Whole electrons as constraints: MgC as its bond stretches, (6e, 8o)

The bond length is set to r = 2.11, 4.2, 5.3 and 6.8 Å. At each point H is the Coulomb Hamiltonian of 6 electrons in the 8 active orbitals of a ¹A₂ CASSCF/cc-pVDZ solution, with 6 inner orbitals (4 a₁, 1 b₁, 1 b₂) kept full. This finite model is defined by its integrals in double precision, and its lower bounds say nothing about the continuum.

The active orbitals are rotated to diagonalize their Löwdin population on one side of the bond, A (C), assigned to A if that exceeds ½, and made natural within each side. At 6.8 Å, A has orbitals 1, 2, 3, 4 and 5 of these (C2v labels), where outer means beyond the valence shells:
1 (a₁): C 2sσ
2 (b₁): C 2pπ
3 (b₂): C 2pπ
4 (a₁): C 2pσ
5 (a₁): outer C dδ
6 (a₁): Mg 3sσ
7 (b₁): Mg 3pπ
8 (b₂): Mg 3pπ

E(r) is H's lowest singlet eigenvalue, in millihartree (mEh) from −237.329 hartree, and the stretching energy is E(6.8 Å) − E(2.11 Å). Do the density-matrix lower bounds share out fractions of an electron, and what does it buy to forbid that?

Energy bounds are rounded outwards (lower ones down, upper ones up). The gaps and percentages that follow come from the printed numbers.

⟨H⟩ is linear in the one- and two-electron density matrices (the moments), so its minimum under conditions that every state obeys is a lower bound, here certified in interval arithmetic. The minimizing moments are called the optimum. With annihilators a, occupations n = a†a and their total N, ⟨B†B⟩ ≥ 0 for any linear combination B of monomials aa (D), a†a† (Q) or a†a (G). For aaa (T1) or a†aa (T2), the three-electron terms cancel in ⟨B†B + BB†⟩ ≥ 0. The moments are spin-invariant, and obey the sum rules ⟨X(N − 6)⟩ = ⟨XS_z⟩ = 0 for X = 1 or a†a.

A count K, meaning a sum of occupations with integer coefficients, has integer eigenvalues, so ⟨(K − j)(K − j − 1)⟩ ≥ 0 for every whole j. This cut is linear in the moments. It says that if ⟨K⟩ has the fractional part f, then K's variance is at least f(1 − f), where G only asks for 0.

Full CI gives a numerically exact trial state Ψ, and a stretching energy of 32.744 mEh. Each lower bound below is followed by its gap to the trial energy, as a share of that. N_A counts the active electrons on A, and is listed by its mean and variance (rounded and uncertified). A ! marks a variance that no state could have.
r | E ≤ | N_A in Ψ | E ≥ by DQG | its N_A | E ≥ by DQG+T1+T2 | its N_A
2.11 Å | −0.30 | 4.459, 0.381 | −27.3 (82%) | 4.417, 0.327 | −3.55 (9.9%) | 4.452, 0.363
4.2 Å | 32.573 | 4.003, 0.005 | 21.93 (33%) | 4.016, 0.006 ! | 32.484 (0.27%) | 4.004, 0.005
5.3 Å | 32.448 | 4.000, 0.000 | 22.22 (31%) | 4.008, 0.001 ! | 32.398 (0.15%) | 4.000, 0.000
6.8 Å | 32.444 | 4.000, 0.000 | 22.29 (31%) | 4.006, 0.000 ! | 32.400 (0.13%) | 4.000, 0.000
So at 6.8 Å, DQG shares the charge between the sides as no state or mixture of states could.

At 6.8 Å, Ψ has the leading weights |21100200⟩ 0.909, |21100020⟩ 0.029, |21100002⟩ 0.029, |01120200⟩ 0.020 (digits are occupations), and the mean occupations 1.95, 1.00, 1.00, 0.04, 0.01, 1.88, 0.06, 0.06. The DQG optimum has 1.94, 1.00, 1.00, 0.06, 0.02, 1.87, 0.06, 0.06. A search over coefficients 0 and ±1 now adds, at first one at a time, cuts that are violated by over 0.001 (n with no arrow counts both spins). Each line describes the optimum under the cuts above it, only the first few are shown, and a sum marked ≈ was taken before rounding. From DQG, each line's cut is the best of up to six tried, except an opening one for N_A.

From DQG, where E ≥ 22.29:
K = N_A = n₁ + n₂ + n₃ + n₄ + n₅ has the mean 4.0062 and the variance 0.0003, below 0.0062×0.9938 = 0.0062 (in Ψ, 4.0000 and 0.0000). Imposing ⟨(K − 4)(K − 5)⟩ ≥ 0 gives E ≥ 22.48, with 1.9% of the gap closed.
K = n₂↑ + n₄↓ + n₇↑ − n₄↑ − n₇↓ has the mean 0.496 and the variance 0.230, below 0.496×0.504 = 0.250 (in Ψ, 0.500 and 0.250). Imposing ⟨K(K − 1)⟩ ≥ 0 gains next to nothing.
K = n₁↑ + n₄↑ + n₅ has the mean 1.0163 and the variance 0.0077, below 0.0163×0.9837 = 0.0160 (in Ψ, 1.0060 and 0.0059). Imposing ⟨(K − 1)(K − 2)⟩ ≥ 0 gives E ≥ 23.45, with 11% of the gap closed so far.

At 4.2 Å, the orbitals are 1 [C 2sσ, a₁], 2 [C 2pπ, b₁], 3 [C 2pπ, b₂], 4 [C 2pσ, a₁], 5 [outer C dδ, a₁], 6 [Mg 3sσ, a₁], 7 [Mg 3pπ, b₁] and 8 [Mg 3pπ, b₂], with the first 5 on A. Ψ has the leading weights |21100200⟩ 0.905, |21100020⟩ 0.029, |21100002⟩ 0.029, |01120200⟩ 0.020, and the mean occupations 1.95, 1.00, 1.00, 0.05, 0.01, 1.88, 0.06, 0.06. The DQG optimum has 1.94, 1.00, 1.00, 0.07, 0.02, 1.85, 0.06, 0.06.

From DQG, where E ≥ 21.93:
K = N_A = n₁ + n₂ + n₃ + n₄ + n₅ has the mean 4.016 and the variance 0.006, below 0.016×0.984 = 0.016 (in Ψ, 4.003 and 0.005). Imposing ⟨(K − 4)(K − 5)⟩ ≥ 0 gives E ≥ 22.11, with 1.7% of the gap closed.
K = n₁↑ + n₂↓ + n₇↓ + n₈↑ − n₁↓ − n₇↑ − n₈↓ has the mean 0.496 and the variance 0.212, below 0.496×0.504 = 0.250 (in Ψ, 0.500 and 0.270). Imposing ⟨K(K − 1)⟩ ≥ 0 gains next to nothing.
K = n₁↑ + n₄↑ + n₅ has the mean 1.0194 and the variance 0.0108, below 0.0194×0.9806 = 0.0190 (in Ψ, 1.0081 and 0.0082). Imposing ⟨(K − 1)(K − 2)⟩ ≥ 0 gives E ≥ 23.02, with 10% of the gap closed so far.

The lower bounds after up to 72 such cuts each (at most 12 a round), with the share of each gap that the cut for N_A alone closes, and that all of them close (– if the search found none violated by over 0.001 at the start, or there was no gap):
r | DQG and cuts | N_A alone | all cuts | DQG+T1+T2 and cuts | N_A alone | all cuts
2.11 Å | −27.3 (82%) | – | 0% | −3.55 (9.9%) | – | –
4.2 Å | 23.42 (28%) | 1.7% (E ≥ 22.11) | 14% | 32.484 (0.27%) | – | –
5.3 Å | 24.16 (25%) | 2.1% (E ≥ 22.43) | 19% | 32.398 (0.15%) | – | –
6.8 Å | 24.57 (24%) | 1.9% (E ≥ 22.48) | 22% | 32.400 (0.13%) | – | –

At 6.8 Å, DQG with cuts (5.1 s, the whole search included) is still looser than DQG+T1+T2 without (1.8 s). In this orbital space the stretching energy is at least 22.29 − (−0.30) = 22.59 mEh by DQG, and at least 32.400 − (−0.30) = 32.7 by DQG+T1+T2.